Two-sided bounds on the four lowest S levels of charges −2, −1, +6 with masses 1, 4, ∞

Particles 1, 2 and 3 have charges −2, −1, +6 and masses 1, 4, ∞, and move in continuous space. With ħ = 1,
H = p₁²/2 + p₂²/8 − 12/r₁ − 6/r₂ + 2/r₁₂,
where r₁ and r₂ are measured from particle 3.
The S sector has L = 0 and even parity. Its continuum starts at E∞ = −72, the 1s energy of the pair (1, 3). The pair (2, 3) has the same energy. Enclose its lowest levels E₁ ≤ E₂ ≤ E₃ ≤ E₄, relative to the binding energies Bₖ = E∞ − Eₖ.

Bounds and the final ranges are rounded outwards (lower ends down, upper ends up). Gaps, shortfalls and percentages in the text come from the printed numbers, unless stated otherwise.

Dropping the repulsion. Removing the positive term 2/r₁₂ lowers every level and leaves the hydrogenic energies −72/n₁² − 72/n₂², of which those with both particles above 1s lie in the continuum. So E₁ ≥ −144.00 (1s1s), E₂ ≥ −90.00 (1s2s), E₃ ≥ −90.00 (2s1s), E₄ ≥ −80.00 (1s3s) and E₅ ≥ −80.00 (3s1s). Particle 1's orbital is named first. The radial functions begin 1s ∝ exp(−12r₁), 2s ∝ (1 − 6r₁) exp(−6r₁), 1s ∝ exp(−24r₂), 2s ∝ (1 − 12r₂) exp(−12r₂) and 3s ∝ (1 − 16r₂ + 42.7r₂²) exp(−8r₂).

Bazley's projection. Part of the repulsion can be put back: summed over the lowest j of these states, Cauchy–Schwarz gives 1/r₁₂ ≥ Σ |m⟩(D⁻¹)ₘₙ⟨n| with Dₘₙ = ⟨m|r₁₂|n⟩. For 1s1s, 1s2s, 2s1s and 1s3s,
D ≈ [0.143, −0.0140, −0.0432, −0.00568; −0.0140, 0.283, −0.00214, −0.0700; −0.0432, −0.00214, 0.505, −9.35e-4; −0.00568, −0.0700, −9.35e-4, 0.578],
2D⁻¹ ≈ [14.4, 0.783, 1.24, 0.239; 0.783, 7.33, 0.0997, 0.895; 1.24, 0.0997, 4.07, 0.0308; 0.239, 0.895, 0.0308, 3.57],
whose diagonal keeps 73%, 81%, 74% and 80% of their mean repulsions 19.6, 9.00, 5.48 and 4.48. Adding such a matrix, unrounded, to the j energies and diagonalizing gives the bounds below, for some of the j tried. States left out keep their energies, and are named in brackets where they set a bound.
j | up to | E₁ ≥ | E₂ ≥ | E₃ ≥ | E₄ ≥ | E₅ ≥
1 | 1s1s | −129.99 | −90.00 (1s2s) | −90.00 (2s1s) | −80.00 (1s3s) | −80.00 (3s1s)
2 | 1s2s | −129.94 | −90.00 (2s1s) | −82.88 | −80.00 (1s3s) | −80.00 (3s1s)
3 | 2s1s | −129.59 | −85.91 | −82.87 | −80.00 (1s3s) | −80.00 (3s1s)
4 | 1s3s | −129.58 | −85.91 | −82.78 | −80.00 (3s1s) | −76.50 (1s4s)
5 | 3s1s | −129.49 | −85.75 | −82.77 | −78.09 | −76.50 (1s4s)
6 | 1s4s | −129.49 | −85.75 | −82.75 | −78.09 | −76.50 (4s1s)
7 | 4s1s | −129.45 | −85.71 | −82.75 | −78.02 | −76.33
18 | 1s10s | −129.41 | −85.66 | −82.72 | −77.97 | −76.30

Temple and Lehmann. Take the bound on E₅ as ρ = −76.3. No level lies between E₄ and ρ, so (H − E₄)(H + 76.3) ≥ 0. Any ψ with ⟨H⟩ < −76.3 and variance σ² then gives E₄ ≥ ⟨H⟩ − σ²/(−76.3 − ⟨H⟩). Temple's bound uses the fourth Rayleigh–Ritz function, and Lehmann's the function that maximizes the right-hand side, among
ψ = P(Ω) exp(−12r₁ − 5.2r₂) + P(Ω − 1) exp(−3.2r₁ − 24r₂) + P(Ω − 2) exp(−18r₁ − 18r₂),
where each P(n) is any polynomial of degree n in r₁, r₂, r₁₂ (absent for n < 0). For φ = exp(−12r₁ − 5.2r₂), with θᵢ the angle at particle i,
Hφ/φ ≈ −75.38 − 4.7/r₂ + 2/r₁₂,
[H, r₁₂]φ/φ ≈ −1.25/r₁₂ + 12 cos θ₁ + 1.3 cos θ₂,
so a factor 1 + 1.6r₁₂ cancels φ's pole at r₁₂ = 0. The table gives the Ritz upper bound, that function's variance, the two lower bounds, and the gap from Lehmann to Ritz.
Ω | terms | Ritz | σ² | Temple | Lehmann | gap/B₄ | seconds
1 | 5 | −2.8 | 6550 | – | – | – | 0.01
2 | 15 | −76.0 | 10.9 | – | – | – | 0.02
3 | 34 | −77.65 | 2.22 | −79.3 | −77.99 | 0.060 | 0.05
4 | 65 | −77.672 | 0.145 | −77.78 | −77.724 | 0.0092 | 0.2
5 | 111 | −77.6731 | 0.0214 | −77.689 | −77.6816 | 0.0015 | 0.5
6 | 175 | −77.67316 | 0.00613 | −77.6777 | −77.6754 | 3.9e-4 | 1
7 | 260 | −77.67316 | 0.00200 | −77.6747 | −77.67389 | 1.3e-4 | 4
Up to Ω = 2 the Ritz value exceeds −76.3, so no lower bound is given. At Ω = 3, by the unrounded values, Lehmann gives up about 0.15 in ⟨H⟩ to cut σ² from 2.22 to 0.578. Interval arithmetic certifies −77.67389 ≤ E₄ ≤ −77.67316, and the upper bound gives the scale B₄ ≈ 5.673.

A certificate of 11 terms:
ψ = (1 − 20r₂ + 63r₂² − 0.12r₁r₁₂ − 34r₂³) exp(−12r₁ − 5.2r₂) + (−7.1 + 54r₁ − 63r₁²) exp(−3.2r₁ − 24r₂) + (−1.2 + 9.5r₂ − 8.2r₁₂) exp(−18r₁ − 18r₂)
has ⟨H⟩ ≈ −77.593 and σ² ≈ 0.853. Subtracting 0.853/1.293 gives E₄ ≥ −78.26, which is 0.10 B₄ short of the upper bound. Refitting without each term in turn, with unrounded coefficients, multiplies the shortfall by 1.2, 1.3, 1.3, 1.0, 1.2, 9.0, 9.8, 9.9, 1.5, 1.4, 3.0. With so few terms the bound is still weaker than Bazley's −77.97.

What mattered for E₄. With the space at Ω = 5 restricted in one way at a time, the unrounded bounds lie this far from the unrounded Ritz value at Ω = 7, in units of B₄:
restriction | terms | Ritz above | Lehmann below
full space | 111 | 2.3e-6 | 0.0015
without exp(−3.2r₁ − 24r₂) | 76 | 0.60 | – (Ritz above ρ)
without exp(−18r₁ − 18r₂) | 91 | 1.5e-4 | 0.027
no r₁₂ in P | 46 | 7.1e-4 | 0.21
even powers of r₁₂ in P | 69 | 1.9e-4 | 0.16
P linear in r₁₂ | 77 | 1.4e-5 | 0.012
P quadratic in r₁₂ | 96 | 2.4e-6 | 0.0017
exact cusps for each exponential | 68 | 2.7e-4 | 0.034

Level 3. The lower bound on E₄, rounded down, now serves as ρ = −77.68, with
ψ = P(Ω) exp(−12r₁ − 9r₂) + P(Ω − 1) exp(−5.6r₁ − 24r₂) + P(Ω − 2) exp(−14r₁ − 14r₂). Its first term has Hφ/φ ≈ −82.125 − 3.75/r₂ + 2/r₁₂.
Ω | terms | Ritz | σ² | Temple | Lehmann | gap/B₃ | seconds
1 | 5 | −70.7 | 2370 | – | – | – | 0.01
2 | 15 | −81.78 | 12.9 | −85.0 | −82.75 | 0.099 | 0.03
3 | 34 | −81.80 | 1.66 | −82.21 | −82.02 | 0.022 | 0.08
4 | 65 | −81.805 | 0.257 | −81.868 | −81.837 | 0.0033 | 0.2
5 | 111 | −81.8055 | 0.0560 | −81.820 | −81.8124 | 7.0e-4 | 0.5
6 | 175 | −81.8055 | 0.0174 | −81.8098 | −81.8076 | 2.1e-4 | 1
7 | 260 | −81.80554 | 0.00675 | −81.8072 | −81.80629 | 7.6e-5 | 3
Up to Ω = 1 the Ritz value exceeds −77.68, so no lower bound is given. So −81.80629 ≤ E₃ ≤ −81.80554, and the upper bound gives the scale B₃ ≈ 9.806.

A certificate of 10 terms:
ψ = (1 − 9.4r₂ − 3.1r₁₂ + 4.7r₂r₁₂ + 2.4r₁r₁₂ − 5.4r₁r₂r₁₂) exp(−12r₁ − 9r₂) + (0.27) exp(−5.6r₁ − 24r₂) + (−5.2r₂ − 1.2r₁ + 4.6r₁₂) exp(−14r₁ − 14r₂)
has ⟨H⟩ ≈ −81.885 and σ² ≈ 3.70. Subtracting 3.70/4.205 gives E₃ ≥ −82.77, which is 0.098 B₃ short of the upper bound. Refitted without each term in turn, the shortfall grows by factors of 8.7, 48, 1.6, 1.2, 1.1, 1.1, 3.8, 1.9, 2.2, 1.8. With so few terms the bound is still weaker than Bazley's −82.72.

Lehmann's bound on E₃ at Ω = 5, with other proved values of ρ, each rounded down, and its shortfall from the upper bound −81.80554:
level that ρ bounds, and how | ρ | E₃ ≥ | shortfall/B₃
E₄, no repulsion | −80 | −81.8212 | 0.0016
E₄, Bazley, j = 18 | −77.97 | −81.8129 | 7.5e-4
E₄, as above | −77.68 | −81.8124 | 7.0e-4
Lehmann's method can also skip a level. Bazley gives E₅ ≥ −76.3, and if (H − E)(H + 76.3) is negative on a two-dimensional space, then two levels lie in between, so E₃ > E. At Ω = 5 that gives E₃ ≥ −81.8107, and cuts the shortfall from 7.0e-4 to 5.3e-4 B₃.

Level 2. The lower bound on E₃, rounded down, now serves as ρ = −81.81, with
ψ = P(Ω) exp(−12r₁ − 10r₂) + P(Ω − 1) exp(−6.5r₁ − 24r₂) + P(Ω − 2) exp(−30r₁ − 30r₂). Its first term has Hφ/φ ≈ −84.5 − 3.5/r₂ + 2/r₁₂.
Ω | terms | Ritz | σ² | Temple | Lehmann | gap/B₂ | seconds
1 | 5 | −81 | 29.3 | – | – | – | 0.02
2 | 15 | −84.15 | 113 | −133 | −91.4 | 0.56 | 0.03
3 | 34 | −84.92 | 8.58 | −87.7 | −85.04 | 0.0093 | 0.08
4 | 65 | −84.9546 | 1.01 | −85.28 | −84.9615 | 5.3e-4 | 0.2
5 | 111 | −84.9556 | 0.0259 | −84.9639 | −84.9574 | 1.4e-4 | 0.5
6 | 175 | −84.95568 | 0.00519 | −84.9574 | −84.95612 | 3.4e-5 | 2
7 | 260 | −84.955686 | 6.25e-4 | −84.95589 | −84.955777 | 7.0e-6 | 3
Up to Ω = 1 the Ritz value exceeds −81.81, so no lower bound is given. At Ω = 2, by the unrounded values, Lehmann gives up about 1.6 in ⟨H⟩ to cut σ² from 113 to 6.23. So −84.955777 ≤ E₂ ≤ −84.955686, and the upper bound gives the scale B₂ ≈ 12.96.

A certificate of 9 terms:
ψ = (r₂ + 0.07r₁ + 2.7r₂² − 0.19r₁r₂ + 1.2r₂r₁₂ − 1.1r₂r₁₂²) exp(−12r₁ − 10r₂) + (−0.76r₂ + 1.4r₁r₂ − 3.8r₁²) exp(−6.5r₁ − 24r₂)
has ⟨H⟩ ≈ −83.51 and σ² ≈ 4.73. Subtracting 4.73/1.7 gives E₂ ≥ −86.3, which is 0.10 B₂ short of the upper bound. Refitted without each term in turn, the shortfall grows by factors of 5.1, 1.3, 1.8, 1.1, 3.4, 1.5, 2.6, 1.9, 31. With so few terms the bound is still weaker than Bazley's −85.66.

Where the slack in E₂ is. By quadrature, each range of the larger distance holds these shares of the Ritz function's probability and variance:
max(r₁, r₂) | probability at Ω = 5 | σ² at Ω = 2 | σ² at Ω = 5
below 0.04 | 0.1% | 18.9% | 19.6%
0.04 to 0.2 | 5.0% | 61.2% | 64.1%
0.2 to 0.6 | 53.1% | 16.0% | 12.2%
0.6 to 1 | 37.0% | 3.6% | 2.6%
above 1 | 4.8% | 0.3% | 1.5%

Level 1. The lower bound on E₂, rounded down, now serves as ρ = −85, with
ψ = P(Ω) exp(−12r₁ − 32r₂) + P(Ω − 1) exp(−18r₁ − 24r₂) + P(Ω − 1) exp(−54r₁ − 54r₂). Its first term has Hφ/φ ≈ −200 + 2/r₂ + 2/r₁₂.
Ω | terms | Ritz | σ² | Temple | Lehmann | gap/B₁ | seconds
0 | 1 | −115 | 4600 | −269 | −269 | 2.9 | 0.01
1 | 6 | −124.8 | 451 | −137 | −127.7 | 0.054 | 0.01
2 | 18 | −125.515 | 48.1 | −126.8 | −125.65 | 0.0025 | 0.02
3 | 40 | −125.5503 | 3.26 | −125.631 | −125.5587 | 1.6e-4 | 0.07
4 | 75 | −125.55174 | 0.148 | −125.5554 | −125.55237 | 1.2e-5 | 0.2
5 | 126 | −125.551778 | 0.0123 | −125.55209 | −125.551842 | 1.2e-6 | 0.5
6 | 196 | −125.5517799 | 0.00105 | −125.551806 | −125.5517877 | 1.5e-7 | 2
At Ω = 1, by the unrounded values, Lehmann gives up about 0.54 in ⟨H⟩ to cut σ² from 451 to 132. So −125.5517877 ≤ E₁ ≤ −125.5517799, and the upper bound gives the scale B₁ ≈ 53.55.

A certificate of 8 terms:
ψ = (r₁ + 0.61r₁₂ + 13r₁r₂ + 2r₁r₁₂ − 2r₁₂² + 55r₂²r₁₂) exp(−12r₁ − 32r₂) + (0.37 + 1.1r₁) exp(−18r₁ − 24r₂)
has ⟨H⟩ ≈ −125.447 and σ² ≈ 12.1. Subtracting 12.1/40.447 gives E₁ ≥ −125.75, which is 0.0037 B₁ short of the upper bound. Refitted without each term in turn, the shortfall grows by factors of 7.4, 9.1, 22, 1.6, 1.9, 3.4, 440, 7.2.

Uncertified moments of three trial functions for E₁, where a cusp is the mean logarithmic slope of ψ at contact:
function | Ritz, Ω = 1 | Lehmann, Ω = 1 | Ritz, Ω = 6
⟨r₁⟩ | 0.1389 | 0.1337 | 0.1408
⟨r₂⟩ | 0.06001 | 0.05695 | 0.06550
⟨r₁₂⟩ | 0.1558 | 0.1496 | 0.1606
⟨1/r₁₂⟩ | 8.926 | 9.296 | 8.672
cusp in r₁ (Kato's value: −12) | −13.17 | −11.98 | −12.00
cusp in r₂ (Kato's value: −24) | −20.07 | −23.35 | −24.00
cusp in r₁₂ (Kato's value: 1.6) | 1.16 | 1.31 | 1.60

Bazley's slack. At j = 18, with an eigenvector of about 0.999 1s1s − 0.034 2s1s − 0.018 1s2s − 0.010 3s1s + …, the bound E₁ ≥ −129.41 falls short of the best upper bound by 0.072 B₁. By the unrounded bounds, adding the single state 2s2s recovers 0.077% of the shortfall, 2p2p 0.41%, 2s3s 0.0096%, 2p3p 0.070%, 3s2s 0.0078% and 3p2p 0.054%. These gains needn't add, and these states together recover 0.87%.

What follows. Far out, particle 2 feels −4/r and has reduced mass 4, so B = 32/ν² defines an effective quantum number ν. Particle 1 doesn't stay in its 1s orbital, of mean radius 0.125, in E₂ (⟨r₁⟩ ≈ 0.572) and E₄ (⟨r₁⟩ ≈ 1.31), so ν isn't given there. The last 3 columns show how far each lower bound falls short of the best upper one, divided by that level's scale.
k | Bₖ | ν | no repulsion | Bazley | Lehmann
1 | 53.5517799 to 53.5517877 | 0.773 to 0.774 | 0.34 | 0.072 | 1.5e-7
2 | 12.955686 to 12.955777 | – | 0.39 | 0.054 | 7.0e-6
3 | 9.80554 to 9.80629 | 1.806 to 1.807 | 0.84 | 0.093 | 7.6e-5
4 | 5.67316 to 5.67389 | – | 0.41 | 0.052 | 1.3e-4